Ground-state bootstrap of three coupled Kerr oscillators with one-photon driving

Bosonic modes a, b and c have, with no cut-off on the number of quanta,
  H = a†²a² + a†a + (a† + a) + b†²b² + b†b + (b† + b) + c†²c² + c†c + (c† + c) − (a†b + b†a) − (b†c + c†b) − (a†c + c†a).
Bound its lowest eigenvalue E₀ on both sides.

Bounds, including derived ones, are rounded outwards (lower ones down, upper ones up). Widths and growth factors come from the printed numbers, and keep two significant digits.

Means are taken in a ground state, averaged over (b, c) → (c, b), (a, b) → (b, a) and complex conjugation, so they are real. The equations of motion are
  [a, H] = 2a†a² + a − b − c + 1
  [b, H] = 2b†b² − a + b − c + 1
  [c, H] = 2c†c² − a − b + c + 1
Stationarity, ⟨[O, H]⟩ = 0, gives
  O = a: 2⟨a†a²⟩ + ⟨a⟩ − ⟨b⟩ − ⟨c⟩ + 1 = 0
  O = a²: 4⟨a†a³⟩ + 4⟨a²⟩ − 2⟨ab⟩ − 2⟨ac⟩ + 2⟨a⟩ = 0
  O = ab: 2⟨a†a²b⟩ + 2⟨b†ab²⟩ − ⟨a²⟩ + 2⟨ab⟩ − ⟨ac⟩ − ⟨b²⟩ − ⟨bc⟩ + ⟨a⟩ + ⟨b⟩ = 0
  O = b: 2⟨b†b²⟩ − ⟨a⟩ + ⟨b⟩ − ⟨c⟩ + 1 = 0
  O = c: 2⟨c†c²⟩ − ⟨a⟩ − ⟨b⟩ + ⟨c⟩ + 1 = 0
No operator lowers the ground energy, so ⟨O†[H, O]⟩ ≥ 0:
  O = a: −2⟨a†²a²⟩ − ⟨a†a⟩ + ⟨b†a⟩ + ⟨c†a⟩ − ⟨a⟩ ≥ 0
  O = a†: 2⟨a†²a²⟩ + 5⟨a†a⟩ − ⟨b†a⟩ − ⟨c†a⟩ + ⟨a⟩ + 1 ≥ 0
  O = a†a: ⟨b†a⟩ + ⟨c†a⟩ − ⟨a⟩ ≥ 0
  O = a†b: 2⟨a†²b†a²b⟩ − 2⟨a†b†²ab²⟩ + ⟨a†b†a²⟩ + 4⟨a†b†ab⟩ + ⟨a†c†ab⟩ − ⟨b†²ab⟩ − ⟨b†c†ab⟩ − 2⟨b†²b²⟩ − ⟨a†ab⟩ + ⟨b†ab⟩ + ⟨b†a⟩ + ⟨c†b⟩ − ⟨b⟩ ≥ 0

By themselves, squares O†O with O above degree 2 add nothing, since their leading terms can't cancel. They count in the rows that impose both ⟨O†O⟩ ≥ 0 and ⟨O†[H, O]⟩ ≥ 0. The table has the least and greatest ⟨H⟩ that the constraints allow, for all O up to a degree, from exactly checked semidefinite duals. The width between them is relative to 0.793, the best upper bound's gain over the best coherent state, whose energy is about −6.

constraints | free moments | lower | upper | width | seconds
squares only | 28 | −6.7950 | none | — | 0.07
both, degree 2 | 44 | −6.7950 | −6.408 | 0.49 | 0.2
both, degree 3 | 155 | −6.7926531 | −6.792604 | 6.2×10⁻⁵ | 7

A trial state with 18 oscillator states a mode gives E₀ ≤ −6.7926511. With constraints left out at degree 3, each bound's distance from the opposite end of the best interval, [−6.7926531, −6.7926511], grows by the factor in brackets:

restriction | lower | upper
O above degree 2 only annihilates | −6.7941 (×720) | −6.769 (×480)
O above degree 2 has at most one creation operator | −6.79295 (×150) | −6.7878 (×99)
no O above degree 2 mixes modes | −6.79297 (×160) | −6.7846 (×160)
⟨O†[H, O]⟩ ≥ 0 only to degree 2, stationarity kept | −6.792682 (×15) | −6.7911 (×32)
⟨O†O⟩ only to degree 2 | −6.7939 (×620) | −6.775 (×360)

With ⟨H⟩ at most the trial state's energy, the constraints bound other means, beside uncertified values.

mean of | certified at degree 3 | an optimum with squares only
a†a | [1.18658, 1.18659] | 1.19
a†²a² | [0.93256, 0.93258] | 0.93
a† + a | [−2.08828, −2.08827] | −2.09
a†² + a² | [1.67619, 1.67621] | 1.67
a†b + b†a | [2.29509, 2.29510] | 2.30
a†b† + ab | [1.99908, 1.99910] | 2.00
a†b†ab | [1.29605, 1.29607] | 1.30

The best coherent state, rounded to a = −1, b = −1 and c = −1, gives E₀ ≤ −6.000. The ratio ⟨a†²a²⟩/⟨a†a⟩² is in [0.6623, 0.6624], so the number distribution is narrower than Poisson's. The variance of a + a† is in [0.6884, 0.6886], below the vacuum's 1. The covariance of a†a and b†b is negative, in [−0.11195, −0.11190].